Exactly solvable pieces for the spin-5/2 Heisenberg model on a partly diamond-decorated square-octagon lattice, J = (3/4, 1/2, 1)

Spins 5/2 sit on the infinite square-octagon lattice with each bond of one kind replaced by a bonded pair of sites, each joined to both its ends. Its 2D cell has twelve sites (A1 to A4, B1 to B8), and A3(0,−1) is A3 shifted by (0,−1) cells. Each cell's 22 bonds form three symmetry classes:
class 1, J₁ = 3/4: A1–B1, A1–B2, A1–B4, A1–B6, A2–B1, A2–B3, A2–B4, A2–B7, A3–B3, A3–B5, A3–B7, A3–B8, A4–B2, A4–B5, A4–B6, A4–B8 (making 12-site groups)
class 2, J₂ = 1/2: B1–B4, B2–B6, B3–B7, B5–B8 (making dimers)
class 3, J₃ = 1: A1–A3(0,−1), A2–A4(1,0) (original bonds, making dimers)
H = Σ J Sᵢ·Sⱼ counts each bond once, with ħ = 1. Bound the ground-state energy per site, e.

Decimal bounds are rounded outwards (lower ones down, upper ones up). Gaps and percentages come from the printed numbers.

Let cₖ be the mean of ⟨S·S⟩ over class k. The classes have 4/3, 1/3 and 1/6 bonds per site, so e = c₁ + (1/6)c₂ + (1/6)c₃. An operator inequality on a small piece, averaged over its symmetry copies, constrains c₁, c₂ and c₃ in any state. Minimizing e under such constraints gives a lower bound. A piece's sites are numbered as listed, and a sum of spins shares its letter with its quantum number.

Single bonds allow −35/4 ≤ c₁, c₂, c₃ ≤ 25/4, so e ≥ −35/3, with the optimum c = (−35/4, −35/4, −35/4).

Stars.
(a) On the three-arm star {B1, A1, A2, B4}, K = S₂+S₃+S₄ and T = S₁+K give S₁·K = (1/2)T(T+1) − (1/2)K(K+1) − 35/8, with minimum −85/4 at (K, T) = (15/2, 5) (next −75/4 at (13/2, 4), then −65/4 at (11/2, 3)). Its bonds 1–2, 1–3 (class 1) and 1–4 (class 2) give 2c₁ + c₂ ≥ −85/4, which the last optimum's −105/4 violates.
(b) On the five-arm star {A1, B1, B2, B4, B6, A3(0,−1)}, K = S₂+…+S₆ and T = S₁+K give S₁·K = (1/2)T(T+1) − (1/2)K(K+1) − 35/8, with minimum −135/4 at (K, T) = (25/2, 10) (next −125/4 at (23/2, 9), then −115/4 at (21/2, 8)). Its bonds 1–2, 1–3, 1–4, 1–5 (class 1) and 1–6 (class 3) give 4c₁ + c₃ ≥ −135/4, which the last optimum's −175/4 violates.
By (a) and (b), e = (1/6)(2c₁ + c₂) + (1/6)(4c₁ + c₃) ≥ −85/24 − 45/8 = −55/6, now at c = (−25/4, −35/4, −35/4).

Simplices.
(c) On the triangle {A2, B1, B4}, T = S₁+S₂+S₃ gives S₁·S₂ + S₁·S₃ + S₂·S₃ = (1/2)T(T+1) − 105/8, with minimum −51/4 at T = 1/2 (next −45/4 at 3/2, then −35/4 at 5/2). Its bonds 1–2, 1–3 (class 1) and 2–3 (class 2) give 2c₁ + c₂ ≥ −51/4, which the last optimum's −85/4 violates.
By (b) and (c), e = (1/6)(4c₁ + c₃) + (1/6)(2c₁ + c₂) ≥ −45/8 − 17/8 = −31/4, now at c = (−25/4, −1/4, −35/4).

Complete multipartite pieces gain nothing, as c = (−25/4, −1/4, −35/4) still satisfies the one inequality kept for these pieces: 4c₁ ≥ −30, from equal weights on the square {A1, A2, B1, B4} (opposite corners first).

Pieces with weighted inner bonds.
(d) On the bow tie {A1, B1, B4, B2, B6}, K = S₂+S₃, L = S₄+S₅, M = K+L and T = S₁+M give 2S₁·M + S₄·S₅ + S₂·S₃ = T(T+1) − M(M+1) + (1/2)L(L+1) + (1/2)K(K+1) − 105/4, with minimum −85/2 at (K, L, M, T) = (4, 4, 8, 11/2), (4, 5, 9, 13/2) and (5, 5, 10, 15/2) (next −83/2 at (3, 4, 7, 9/2) and (3, 5, 8, 11/2)), up to swapping like groups of sites. Its bonds 1–2, 1–3, 1–4, 1–5 (class 1) and 2–3, 4–5 (class 2), counted with their weights, give 8c₁ + 2c₂ ≥ −85/2, which the last optimum's −101/2 violates.
(e) On the 6-site piece {A1, A3(0,−1), B1, B4, B2, B6}, K = S₃+S₄, L = S₅+S₆, M = S₂+K+L and T = S₁+M give 2S₁·M + S₅·S₆ + S₃·S₄ = T(T+1) − M(M+1) + (1/2)L(L+1) + (1/2)K(K+1) − 105/4, with minimum −55 at (K, L, M, T) = (4, 4, 21/2, 8), (4, 5, 23/2, 9) and (5, 5, 25/2, 10) (next −54 at (3, 4, 19/2, 7) and (3, 5, 21/2, 8)), up to swapping like groups of sites. Its bonds 1–3, 1–4, 1–5, 1–6 (class 1), 3–4, 5–6 (class 2) and 1–2 (class 3), counted with their weights, give 8c₁ + 2c₂ + 2c₃ ≥ −55, which the last optimum's −68 violates.
By (b), (d) and (e), e = (1/12)(4c₁ + c₃) + (1/24)(8c₁ + 2c₂) + (1/24)(8c₁ + 2c₂ + 2c₃) ≥ −45/16 − 85/48 − 55/24 = −55/8, now at c = (−55/8, 25/4, −25/4).

Trial states give upper bounds.
Put B1, B2, B3, B4, B5, B6, B7 and B8 down and A1, A2, A3 and A4 up, reversing with each step along the first or second axis. Then 16 of 16, 0 of 4 and 2 of 2 bonds are antiparallel, so c = (−25/4, 25/4, −25/4) and e ≤ −25/4 = −6.25.
On each antiparallel bond, with i up and j down, now apply exp(−2iθ SˣᵢSʸⱼ), and write s = sin θ, u = cos θ. These gates commute, and a partner of spin S shortens a site's mean spin by u^(2S). Summing 2S over a site's partners gives m = 25 (A1, A2, A3, A4) and 10 (B1, B2, B3, B4, B5, B6, B7, B8). With g = uᵐ⁻¹, a gated bond's ⟨S·S⟩ is multiplied by gᵢgⱼ + s(gᵢ + gⱼ), and any other's by u^(2S) for each partner that its ends don't share:
  c₁ = −(25/4)u³³ − (25/4)su⁹ − (25/4)su²⁴
  c₂ = 25/4
  c₃ = −(25/4)u⁴⁸ − (25/2)su²⁴
At s = 0.06, c ≈ (−6.6170, 6.25, −6.4500) and e ≤ −6.6503.

Each row keeps the pieces above it, except in the last column. Gaps run from the exact fractions above to the −6.6503 of the gated state, relative to its magnitude.
pieces added | inequalities kept for these pieces (the strongest for each left side) | e ≥ | gap | e ≥ from these and single bonds
single bonds | 6 | −11.6667 | 75% | −11.6667
stars | 7 | −9.1667 | 38% | −9.1667
simplices | 1 | −7.7500 | 17% | −9.4167
complete multipartite pieces | 1 | −7.7500 | 17% | −10.4167
pieces with weighted inner bonds | 81 | −6.8750 | 3.4% | −6.8750
The last column also rests on:
  for simplices, e = (2/3)c₁ + (1/6)c₃ + (1/6)(2c₁ + c₂) ≥ −35/6 − 35/24 − 17/8 = −113/12
  for complete multipartite pieces, e = (1/6)c₂ + (1/6)c₃ + (1/4)(4c₁) ≥ −35/24 − 35/24 − 15/2 = −125/12
  for pieces with weighted inner bonds, e = (1/12)(−c₂) + (1/24)(8c₁ + 2c₂) + (1/12)(8c₁ + 2c₂ + 2c₃) ≥ −25/48 − 85/48 − 55/12 = −55/8
Of the inequalities kept in all rows together, 84 aren't printed above, as no bound in the table needs them.

So −6.8750 ≤ e ≤ −6.6503. The gated state leaves slack 0.8320 in (b), 2.0640 in (d) and 1.6640 in (e). Multiplied by 1/12, 1/24 and 1/24, that is 31%, 38% and 31% of the gap of 0.2247. With e ≤ −6.6503, single bonds and the lettered inequalities force −6.875 ≤ c₁ ≤ −6.200; c₂ ≥ 3.553; c₃ ≤ −4.901.

Varying J₁ alone also uses:
  4c₁ + 5c₂ + 2c₃ ≥ −245/4, from weights 5 (3–4) and 2 (1–2, 1–3, 1–4) on the tailed triangle {A1, A3(0,−1), B1, B4}
  8c₁ + 5c₂ + 4c₃ ≥ −335/4, from weights 5 (3–4) and 4 (1–2, 1–3, 1–4) on the tailed triangle {A1, A3(0,−1), B1, B4}
  24c₁ + 10c₂ + 6c₃ ≥ −170, from weights 6 (1–2, 1–3, 1–4, 1–5, 1–6) and 5 (3–4, 5–6) on the 6-site piece {A1, A3(0,−1), B1, B4, B2, B6}
  32c₁ + 10c₂ + 8c₃ ≥ −435/2, from weights 8 (1–2, 1–3, 1–4, 1–5, 1–6) and 5 (3–4, 5–6) on the 6-site piece {A1, A3(0,−1), B1, B4, B2, B6}
The bound is then a broken line:
J₁ | optimal c | e ≥
0 to 1/10 | (0, −35/4, −35/4) | −35/12
1/10 to 1/5 | (−5/4, −31/4, −35/4) | −11/4 − (5/3)J₁
1/5 to 3/10 | (−5/2, −23/4, −35/4) | −29/12 − (10/3)J₁
3/10 to 2/5 | (−15/4, −11/4, −35/4) | −23/12 − 5J₁
2/5 to 1/2 | (−5, 5/4, −35/4) | −5/4 − (20/3)J₁
1/2 to 2 | (−55/8, 25/4, −25/4) | −(55/6)J₁